Energy bounds for the spin-1 XX chain with bronze-mean bonds

An infinite chain has spins Sₙ of length 1 (ħ = 1). A bond of type A adds 0.25 (SˣₙSˣₙ₊₁ + SʸₙSʸₙ₊₁) to H, and one of type B adds SˣₙSˣₙ₊₁ + SʸₙSʸₙ₊₁. Each site adds (Sᶻₙ)². The letters are those of the infinite word that A → AAAB, B → A generates. Bound the ground-state energy per site, e.

Bounds are rounded outwards (lower ones down, upper ones up). Gaps come from the printed bounds.

The word begins AAABAAABAAABAAAABAAABAAA. The letter counts transform by [[3, 1], [1, 0]], with leading eigenvalue (3 + √13)/2, so A and B have frequencies (1 + √13)/6 and (5 − √13)/6. Counting longer words in the substituted ones gives theirs likewise. Share each term equally among the windows of three spins that hold it. H is the sum of the windows' operators, so e is at least the mean of their lowest levels.

bonds | frequency | operator | lowest level
AA | (−2 + √13)/3 | 0.125 (Sˣ₁Sˣ₂ + Sʸ₁Sʸ₂) + 0.125 (Sˣ₂Sˣ₃ + Sʸ₂Sʸ₃) + (1/3) (Sᶻ₁)² + (1/3) (Sᶻ₂)² + (1/3) (Sᶻ₃)² | −0.0877
AB | (5 − √13)/6 | 0.125 (Sˣ₁Sˣ₂ + Sʸ₁Sʸ₂) + 0.5 (Sˣ₂Sˣ₃ + Sʸ₂Sʸ₃) + (1/3) (Sᶻ₁)² + (1/3) (Sᶻ₂)² + (1/3) (Sᶻ₃)² | −0.4863
BA | (5 − √13)/6 | 0.5 (Sˣ₁Sˣ₂ + Sʸ₁Sʸ₂) + 0.125 (Sˣ₂Sˣ₃ + Sʸ₂Sʸ₃) + (1/3) (Sᶻ₁)² + (1/3) (Sᶻ₂)² + (1/3) (Sᶻ₃)² | −0.4863

So e ≥ −0.2730.

On four spins equal shares give −0.2557. Shares may depend on the word, if they still add up along the chain. These optimized and rounded ones do better:

bonds | frequency | operator | lowest level
AAA | (−3 + √13)/2 | 0.05 (Sˣ₁Sˣ₂ + Sʸ₁Sʸ₂) + 0.15 (Sˣ₂Sˣ₃ + Sʸ₂Sʸ₃) + 0.05 (Sˣ₃Sˣ₄ + Sʸ₃Sʸ₄) + 0.5 (Sᶻ₂)² + 0.5 (Sᶻ₃)² | −0.0672
AAB | (5 − √13)/6 | 0.05 (Sˣ₁Sˣ₂ + Sʸ₁Sʸ₂) + 0.1 (Sˣ₂Sˣ₃ + Sʸ₂Sʸ₃) + 0.15 (Sˣ₃Sˣ₄ + Sʸ₃Sʸ₄) + 0.45 (Sᶻ₂)² + 0.3 (Sᶻ₃)² + 0.05 (Sᶻ₄)² | −0.1392
ABA | (5 − √13)/6 | 0.1 (Sˣ₁Sˣ₂ + Sʸ₁Sʸ₂) + 0.7 (Sˣ₂Sˣ₃ + Sʸ₂Sʸ₃) + 0.1 (Sˣ₃Sˣ₄ + Sʸ₃Sʸ₄) + 0.05 (Sᶻ₁)² + 0.65 (Sᶻ₂)² + 0.65 (Sᶻ₃)² + 0.05 (Sᶻ₄)² | −0.5960
BAA | (5 − √13)/6 | 0.15 (Sˣ₁Sˣ₂ + Sʸ₁Sʸ₂) + 0.1 (Sˣ₂Sˣ₃ + Sʸ₂Sʸ₃) + 0.05 (Sˣ₃Sˣ₄ + Sʸ₃Sʸ₄) + 0.05 (Sᶻ₁)² + 0.3 (Sᶻ₂)² + 0.45 (Sᶻ₃)² | −0.1392

So e ≥ −0.2236.

From above, cut the chain into blocks in symmetrized ground states, so that cut bonds average to zero. For example, open blocks have ground energies −0.061 for A, −0.732 for B, −0.182 for AAA, −0.849 for AAB and −0.846 for ABA. Optimized cuts give e ≤ −0.184 for blocks of up to 2 spins, −0.199 for 4, −0.204 for 6, −0.2074 for 8 and −0.2090 for 10. With up to six, the main blocks are AABAA (32% of the spins), BAAAB (32%) and AAAB (12%). After 6 substitutions A and B become blocks of 1549 and 469 spins that tile the chain with the frequencies of A and B. On them, matrix-product states of bond dimension 16 have energies of at most −332.96 and −100.10, so the mean energy over the mean length gives e ≤ −0.2148.

In the optimized lower bounds below, each window may pass to the next any operator on their common spins, which can beat the shares printed above. A gap is the distance to −0.2148, as a fraction of that bound's depth below the infinite-temperature energy of 2/3.

spins | words | equal shares | gap | optimized | gap | time
3 | 3 | −0.2730 | 6.6% | −0.239 | 2.7% | 0.1 s
4 | 4 | −0.2557 | 4.6% | −0.2224 | 0.86% | 0.4 s
5 | 5 | −0.247 | 3.7% | −0.2174 | 0.29% | 4 s

Hence −0.2174 ≤ e ≤ −0.2148. The lower bound comes from the optimized windows of five spins in this table, by a separate certificate that is not printed.